Periodic minorants for the fluxonium potential 0.5φ² + 16 cos φ − 1.6 cos 2φ

A Josephson junction shunted by an inductor, at half a flux quantum, has H = 4n² + V in units of its charging energy, with V = 0.5φ² + 16 cos φ − 1.6 cos 2φ. Here n = −i d/dφ, and φ runs over the whole line. Bound the two lowest levels, E₀ and E₁.

Bounds, including those on π² and E₁ − E₀, are rounded outwards (lower ones down, upper ones up). Gaps come from the printed numbers, and keep two significant digits.

Replacing the cosines by −17.6 leaves an oscillator of frequency √8, so E₀ ≥ −16.19 and E₁ ≥ −13.36. To do better, take a whole number M, put z = cos(φ/M), and keep the first J of the positive terms in φ² = M²[2(1 − z) + (1/3)(1 − z)² + (4/45)(1 − z)³ + …], for |φ| ≤ πM. Neumann cuts at ±πM only lower the levels, so in each parity the lesser of the inner level and the least V outside is a lower bound. With M = 3, V > 26.5 outside, as π² > 9.8, and J = 1 gives V ≥ −51.2z⁶ + 76.8z⁴ + 64z³ − 28.8z² − 57z + 10.6 inside. The inner problem's lowest even and odd states ψ have the sign of a factor G, so μₜ = ∫zᵗGψ dφ are moments of a positive measure (Handy and Bessis). Write (H − E)Gh(z) = GR, with primes for d/dz. Then ∫GRψ dφ = 0 is their recursion.
For E₀, with G = 1 and μ₀ = 1:
  R = ((4/9)z² − 4/9)h″ + (4/9)zh′ + (−51.2z⁶ + 76.8z⁴ + 64z³ − 28.8z² − 57z + 10.6 − E)h
  −51.2μₜ₊₆ + 76.8μₜ₊₄ + 64μₜ₊₃ − 28.8μₜ₊₂ − 57μₜ₊₁ + [(1/45)(20t² + 477) − E]μₜ − (4/9)t(t − 1)μₜ₋₂ = 0
  μ₆ = (53 − 5E − 285μ₁ − 144μ₂ + 320μ₃ + 384μ₄)/256
  μ₇ = (497μ₁ − 45Eμ₁ − 2565μ₂ − 1296μ₃ + 2880μ₄ + 3456μ₅)/2304
  μ₈ = (1351 − 135E − 7695μ₁ − 2774μ₂ − 90Eμ₂ + 3510μ₃ + 7776μ₄ + 5760μ₅)/4608
At E = −8.5,
  h = z⁶ − 1.6z⁴ − 0.2z³ + 0.9z² − 0.09z + 0.052
  h′ = 6z⁵ − 6.4z³ − 0.6z² + 1.8z − 0.09
  h″ = 30z⁴ − 19.2z² − 1.2z + 1.8
  R = −51.2z¹² + 158.72z¹⁰ + 74.24z⁹ − 197.76z⁸ − 170.152z⁷ + 134.8376z⁶ + 147.648z⁵ − (402511/5625)z⁴ − 50z³ + (58042/1875)z² − (12569/3000)z + 0.1932
R is positive for −1 < z < 1, with minimum 0.0074 at z ≈ 0.542. As h > 0 too, the local energy E + R/h exceeds E, and E₀ > −8.5 (Barta).
For E₁, with G = sin(φ/6) and μ₀ = 1:
  R = ((4/9)z² − 4/9)h″ + ((8/9)z + 4/9)h′ + (−51.2z⁶ + 76.8z⁴ + 64z³ − 28.8z² − 57z + 482/45 − E)h
  −51.2μₜ₊₆ + 76.8μₜ₊₄ + 64μₜ₊₃ − 28.8μₜ₊₂ − 57μₜ₊₁ + [(2/45)(10t² + 10t + 241) − E]μₜ + (4/9)tμₜ₋₁ − (4/9)t(t − 1)μₜ₋₂ = 0
  μ₆ = (482 − 45E − 2565μ₁ − 1296μ₂ + 2880μ₃ + 3456μ₄)/2304
  μ₇ = (20 + 522μ₁ − 45Eμ₁ − 2565μ₂ − 1296μ₃ + 2880μ₄ + 3456μ₅)/2304
  μ₈ = (1366 − 135E − 7615μ₁ − 2684μ₂ − 90Eμ₂ + 3510μ₃ + 7776μ₄ + 5760μ₅)/4608
At E = −8,
  h = z⁶ − 1.4z⁵ + 0.3z³ + 0.1z² + 0.005z + 0.011
  h′ = 6z⁵ − 7z⁴ + 0.9z² + 0.2z + 0.005
  h″ = 30z⁴ − 28z³ + 1.8z + 0.2
  R = −51.2z¹² + 71.68z¹¹ + 76.8z¹⁰ − 58.88z⁹ − 123.52z⁸ + 6.104z⁷ + (807157/5625)z⁶ − (49558/1125)z⁵ − (396671/11250)z⁴ + (6533/450)z³ + (87119/45000)z² − (11161/9000)z + 2681/22500
R is positive for −1 < z < 1, with minimum 0.0027 at z ≈ 0.186. Also h > 0, so E₁ > −8.

The table has the best bounds found for other M and J too, each with an exactly checked h. Diagonalization guides the choice of M, E and the highest moment, and the times leave out the lower orders run first. The gap is from E₀'s lower bound to its best upper bound, which is given below, relative to E₁ − E₀ ≈ 0.00191.

M | J | highest moment in either parity | E₀ ≥ | E₁ ≥ | gap | seconds
3 | 1 | 24 | −6.99 | −6.99 | 230 | 0.6
3 | 2 | 24 | −6.627 | −6.625 | 36 | 0.6
4 | 1 | 32 | −6.81 | −6.81 | 130 | 1
4 | 3 | 40 | −6.5612 | −6.5593 | 1.5 | 3
5 | 4 | 48 | −6.558464 | −6.556551 | 0.038 | 5
6 | 8 | 56 | −6.55839126 | −6.55647950 | 2.6×10⁻⁴ | 10

For M = 4 and J = 3 the potential is (−9216z⁸ + 18432z⁶ − 5760z⁴ − 32z³ − 3240z² − 1056z + 1520)/45. Moments up to z⁸, z¹², z¹⁶, z²⁰, z²⁴, z³² and z⁴⁰ give E₀ ≥ −12.9, −9.8, −7.55, −6.70, −6.587, −6.5614 and −6.5612.

From above, a Gaussian of variance v, and φ times it, have the energies
  1/v + 0.5v + 16 exp(−0.5v) − 1.6 exp(−2v)
  3/v + 1.5v + 16(1 − v) exp(−0.5v) − 1.6(1 − 4v) exp(−2v)

oscillator states of each parity | v | E₀ ≤ | E₁ ≤
1 | 3 | 5.40 | −1.59
4 | 0.7 | −6.509 | −6.468
12 | 0.7 | −6.5583850 | −6.5564783
45 | 0.6 | −6.55839077 | −6.55647913

So the best bounds put the transition energy E₁ − E₀ in [0.00191127, 0.00191213].